The best shape of cluster for the Hubbard model on the trellis lattice at n = 1

Spin-½ electrons move on an infinite two-dimensional lattice with sites A and B in each cell. Each cell's bonds, with the far end's cell offset in brackets, are of three types:
  α (legs): A–A(1,0), B–B(1,0), with t = 1
  β (rungs): A–B, with t = 1.5
  γ (between ladders): B–A(0,1), B–A(1,1), with t = 0.5
Each site has five bonds.

  H = −Σ_bonds t T_ij + Σ_sites U d_i,

with T_ij = Σ_σ (c†_iσ c_jσ + h.c.), n_i = n_i↑ + n_i↓ and d_i = n_i↑ n_i↓. Here U = 8. There is n = 1 electron per site, and e is the ground-state energy per site.

Which of these clusters of five sites gives the highest lower bound on e? Sites are named by position, so B10 is site B of cell (1,0).
  (a) B00 A01 B01 B10 A12
  (b) A01 B01 B10 A11 A12
  (c) A00 B00 A10 A11 A20
  (d) A00 A10 B10 A11 A20
  (e) A01 B01 A10 B10 A11
  (f) A01 B10 A11 B11 A21
  (g) A00 B00 A01 A10 B10
  (h) A00 B00 A01 B10 A11
  (i) A00 B00 A10 B10 A11

Bounds are rounded outwards (lower ones down, upper ones up), and a tiny safety margin can shift even round values. Gaps come from the printed numbers.

Averaging a ground state over the lattice's symmetries keeps its energy and gives equivalent terms equal means. All sites are equivalent. So if a cluster operator h has the same total coefficient, for each type of term, as one cell of H − μ Σ n_i, then 2e − 2μ = ⟨h⟩, which is at least the lowest level λ of h over all sectors of particle number and Sᶻ. Each bound has its own best μ, and a cluster's means refer to a mixture of the lowest states of h with the right density. A cell has two α bonds, one β bond and two γ bonds, so with the sites numbered as listed, equal weights are:
cluster | bonds | shape | weight of a bond (α, β, γ) | of a site
(a) | α 14, β 23, γ 12 35 | path | 2, 1, 1 | 2/5
(b) | α 14, β 12, γ 25 34 | path | 2, 1, 1 | 2/5
(c) | α 13 35, β 12, γ 24 | path | 1, 1, 2 | 2/5
(d) | α 12 25, β 23, γ 34 | tree | 1, 1, 2 | 2/5
(e) | α 15, β 12 34, γ 45 | path | 2, 1/2, 2 | 2/5
(f) | α 13 35, β 34, γ 23 25 | triangle, two dangling sites | 1, 1, 1 | 2/5
(g) | α 14 25, β 12 45, γ 23 | 4-ring, one dangling site | 1, 1/2, 2 | 2/5
(h) | α 24 35, β 12, γ 23 25 45 | two triangles, one dangling site | 1, 1, 2/3 | 2/5
(i) | α 13 24, β 12 34, γ 25 45 | triangle, 4-ring | 1, 1/2, 1 | 2/5

Upper bounds come from trial states. Uncorrelated sites, filled at random so as to minimize just the on-site terms, have energy 0. A Hartree–Fock state in a doubled cell (local spins up to 0.44, hardly any net spin) gives e ≤ −0.5241. Separate strips holding 4/5 of the bonds, in matrix-product states of bond dimension 120, give e ≤ −0.6155. A gap is the distance from a lower bound to −0.6155, relative to the energy 0.6155 gained over the uncorrelated sites.

Each bound is at its best μ. N lists the particle numbers in one optimal mixture, with uncertified probabilities.
cluster | equal weights | optimized weights | gap | N | seconds
(a) | −2.3196 | −2.1034 | 242% | 4 (0.126), 5 (0.749), 6 (0.125) | 0.2
(b) | −1.8616 | −1.5391 | 150% | 4 (0.02), 5 (0.96), 6 (0.02) | 0.2
(c) | −1.7101 | −1.5277 | 148% | 4 (0.014), 5 (0.971), 6 (0.015) | 0.2
(d) | −1.5741 | −1.3938 | 126% | 5 | 0.2
(e) | −1.8626 | −1.5459 | 151% | 4 (0.03), 5 (0.94), 6 (0.03) | 0.2
(f) | −1.3883 | −0.9949 | 62% | 5 | 0.5
(g) | −1.3323 | −1.1706 | 90% | 5 | 0.2
(h) | −1.5881 | −1.2292 | 99.7% | 4 (0.014), 5 (0.972), 6 (0.014) | 0.4
(i) | −1.1099 | −0.9976 | 62% | 4 (0.053), 5 (0.894), 6 (0.053) | 0.2

Cluster (f) is best after optimization, while with equal weights (i) is best. More bonds do not settle it: (h) has 6, against 5 in (f). Reweighting helps (f) most, by 0.3934.

The weights of (a), at μ = 4, round to
  h = −2 T_14 − 1.5 T_23 − 0.72 T_12 − 0.28 T_35 + 7.01 d_1 + 3.9 d_2 + 3.05 d_3 + 2.04 d_4 − 3.51 n_1 − 1.95 n_2 − 1.52 n_3 − 1.02 n_4.
With 0, 1, 2, … electrons the lowest levels are about 0.00, −4.81, −8.23, −10.42, −12.206, −12.207, −12.206, −10.42, −8.23, −4.80, 0.00. The proved minimum gives e ≥ [−12.2071 + 4 × 2]/2 ≥ −2.1036. A separate certificate, not shown, has less rounded coefficients, and its own minimum over all particle numbers gives −2.1034.

The weights of (i), at μ = 4.84, round to
  h = −0.54 T_13 − 1.46 T_24 − 1.5(T_12 + T_34)/2 − (T_25 + T_45)/2 + 3.34(d_1 + d_3)/2 + 12.63(d_2 + d_4)/2 + 0.03 d_5 − 1.85(n_1 + n_3)/2 − 7.75(n_2 + n_4)/2 − 0.08 n_5.
The levels are about 0.00, −5.56, −9.53, −10.79, −11.676, −11.675, −11.673, −11.01, −10.14, −7.46, −3.36. The proved minimum gives e ≥ [−11.6762 + 4.84 × 2]/2 = −0.9981. A separate certificate with less rounded coefficients gives −0.9976.

For (f), at μ = 4.09, h is the sum over rows of the coefficient times the average of the operators.
operators | equal share | mean at equal shares (uncertified) | optimized coefficient, rounded
T_ij on α bonds, total −2:
  T_13 | 1/2 | 0.74 | −0.94
  T_35 | 1/2 | 0.64 | −1.06
T_ij on γ bonds, total −1:
  T_23 | 1/2 | 0.18 | −0.86
  T_25 | 1/2 | 1.01 | −0.14
d_i, total 16:
  d_1 | 1/5 | 0.05 | 0.25
  d_2 | 1/5 | 0.04 | 0.25
  d_3 | 1/5 | 0.17 | 13.07
  d_4 | 1/5 | 0.14 | 1.89
  d_5 | 1/5 | 0.06 | 0.54
n_i, total −8.18:
  n_1 | 1/5 | 1.01 | −0.05
  n_2 | 1/5 | 0.99 | −0.25
  n_3 | 1/5 | 1.01 | −6.57
  n_4 | 1/5 | 1.03 | −0.88
  n_5 | 1/5 | 0.97 | −0.43
The terms that leave no choice add −1.5 T_34.
The levels are about 0.00, −7.31, −9.43, −9.93, −10.150, −10.172, −10.156, −9.98, −9.68, −7.60, −0.36. The proved minimum gives e ≥ [−10.1720 + 4.09 × 2]/2 = −0.9960. A separate certificate with less rounded coefficients gives −0.9949. Equal weights let ⟨T_25⟩ exceed ⟨T_23⟩ by 0.83, and the optimum brings both to about 0.56.

The gap 0.3794 of (f) splits among the terms of H by the difference of their uncertified means:
term | coefficient per site | mean in the bound | in the best trial state | part of the gap
T_ij on α bonds | −1 | 0.70955 | 0.28802 | 0.4215
T_ij on β bonds | −0.75 | 1.02781 | 0.97532 | 0.0394
T_ij on γ bonds | −0.5 | 0.55692 | 0.06526 | 0.2458
d_i | 8 | 0.09550 | 0.05457 | −0.3274
These approximate parts add up to 0.3793.

Two shapes can share H, each adding its own λ. Pairing (f) with (i) gives −0.9557 and with (g) −0.9944, and pairing it with (a), (b), (c), (d), (e) or (h) gains nothing at this precision.

Result: −0.9557 ≤ e ≤ −0.6155, a gap of 55%. The lower bound comes from pairing (f) with (i), by a separate certificate that is not shown. The best mean-field energy found, −0.5241, is too high by 0.0914 to 0.4316.

With U set to zero, the optimized bounds become (a) −3.6005, (b) −3.0374, (c) −3.0088, (d) −2.8423, (e) −3.0374, (f) −2.2913, (g) −2.5001, (h) −2.5954 and (i) −2.2501, so now (i) is best.